Two-sided bounds on the π ionization energies of anisole

Anisole, C₇H₈O, has the SMILES COc1ccccc1, whose order numbers its heavy atoms. Its heavy atoms are held planar, with these (x, y, z) in Å and their images under x → −x: C1 (0, 0.23, 2.69), O2 (0, −0.78, 1.70), C3 (0, −0.40, 0.39), C4 (0, 0.92, −0.06), C5 (0, 1.19, −1.43), C6 (0, 0.15, −2.36), C7 (0, −1.17, −1.91), C8 (0, −1.45, −0.55), H on C1 (0.89, 0.87, 2.62), H on C1 (0, −0.28, 3.65). The other hydrogens lie on the outer bisectors, with C–H = 1.09 Å. π means odd in x. Ĥ is the Coulomb Hamiltonian of 8 of its 10 valence π electrons (50 electrons in all are frozen) in 8 orbitals: π₂² π₃² π₄² π₅² of Hartree–Fock (RHF) in 6-31G, and the 4 virtual π combinations closest to the STO-3G space. Its rounded integrals define a finite-basis problem, not the continuum one. Energies are in eV, with totals counted from E(RHF) = −344.447 Eh. The Fock levels are π₂ −14.27 (19% on C3), π₃ −12.60 (32% on O2), π₄ −9.24, π₅ −8.42 (29% on C6), π₆ 6.32 (32% on C5), π₇ 6.47 (33% on C3), π₈ 12.49 (17% each on C6 and C7) and π₉ 17.51 (51% on H). Percentages are uncertified weights of orbitals on atoms (all H together) and, below, of vectors in excitations i → a of the RHF determinant (only the largest are listed).

ψ is the lowest of 1764 ¹A′ states (in Cs). Bound the vertical ionization energies I₁ ≤ I₂ ≤ …, counted within each symmetry, to ²A″ states of C₇H₈O⁺ in the same orbitals, with trial spaces of up to n + 1 holes and n particles (1h, 2h1p, …) and sharp floors under higher levels. Bounds are rounded outwards. Widths are taken from the printed bounds; other table entries, intermediate steps and diagnostics use unrounded values.

As exceptions, the intervals for I + ε and comparisons between bounds come from the printed numbers. In the tables, the Ritz value θ₁ is an upper bound, and so is rounded up.

A converged Temple bound fixes ψ's energy at −1.9367. Counted from there, Ritz values θ_j are upper bounds on I_j. Let W be the Gram matrix of their residuals, with W₁₁ = σ₁². Let β_m be level m + 1, rounded down after an untimed diagonalization and proved by a Cholesky factorization, so that I_(m+1) ≥ β_m. If θ_m < β_m, the eigenvalues of the m×m matrix θ_j δ_jk − W_jk/√((β_m − θ_j)(β_m − θ_k)) are lower bounds on I₁ to I_m (Lehmann; Temple for m = 1).

²A″ has 2352 states, beginning with 90% π₅ hole, 90% π₄ hole, 74% π₃ hole and 72% π₂ hole, and β₁ = 9.26, β₂ = 11.73 and β₃ = 13.42. The bare π₅ hole has θ = 8.417 + 1.937, and 27% of its variance is from 2h1p terms; its largest part is 11% π₄² π₅ → π₆². At 3h2p, θ₁ = 8.550, θ₂ = 9.345, W₁₁ = 3.324, W₂₂ = 3.189 and |W₁₂| = 0.06417. Temple gives I₁ ≥ 8.550 − 3.324/(9.26 − 8.550) ≈ 3.86. For m = 2 the diagonal is 8.550 − 3.324/3.180 = 7.50 and 9.345 − 3.189/2.385 = 8.01, and the coupling 0.06417/√(3.180×2.385) = 0.0233, so I₁ ≥ 7.50 and I₂ ≥ 8.00.
space | size | ms | θ₁ | σ₁ | I₁ ≥ (m = 1) | I₁ ≥ (m = 2) | I₁ ≥ (m = 3) | I₂ without β₁ | I₃ without β₂
1h | 4 | 17 | 10.36 | 6.27 | – | −58.75 | – | [−18.21, 11.19] | ≤ 14.54
2h1p | 68 | 21 | 9.64 | 5.31 | – | −9.92 | −109 | [1.36, 10.39] | [2.19, 13.17]
3h2p | 412 | 36 | 8.55 | 1.82 | 3.86 | 7.50 | 7.81 | [8.56, 9.35] | [8.70, 11.87]
4h3p | 1176 | 310 | 8.50 | 1.14 | 6.79 | 8.09 | 8.22 | [9.01, 9.29] | [10.65, 11.78]
5h4p | 1940 | 1700 | 8.4697 | 0.190 | 8.4237 | 8.4585 | 8.4623 | [9.2606, 9.2668] | [11.700, 11.735]
6h5p | 2284 | 2700 | 8.4693 | 0.0929 | 8.4583 | 8.4666 | 8.4675 | [9.2653, 9.2665] | [11.723, 11.735]
At 3h2p, m = 3 is 6.3 times as tight as Temple.

The best bounds, including those from β, compare with Koopmans' theorem (ε is the Fock level, as rounded) as follows, for the distinct tabulated levels enclosed to within 2 eV:
state | largest part | I | width/I | Koopmans' −ε | I + ε
1 ²A″ | 90% π₅ hole | [8.4675, 8.4693] | 0.021% | 8.42 | [0.0475, 0.0493]
2 ²A″ | 90% π₄ hole | [9.2653, 9.2665] | 0.013% | 9.24 | [0.0253, 0.0265]
3 ²A″ | 74% π₃ hole | [11.73, 11.735] | 0.043% | 12.60 | [−0.870, −0.865]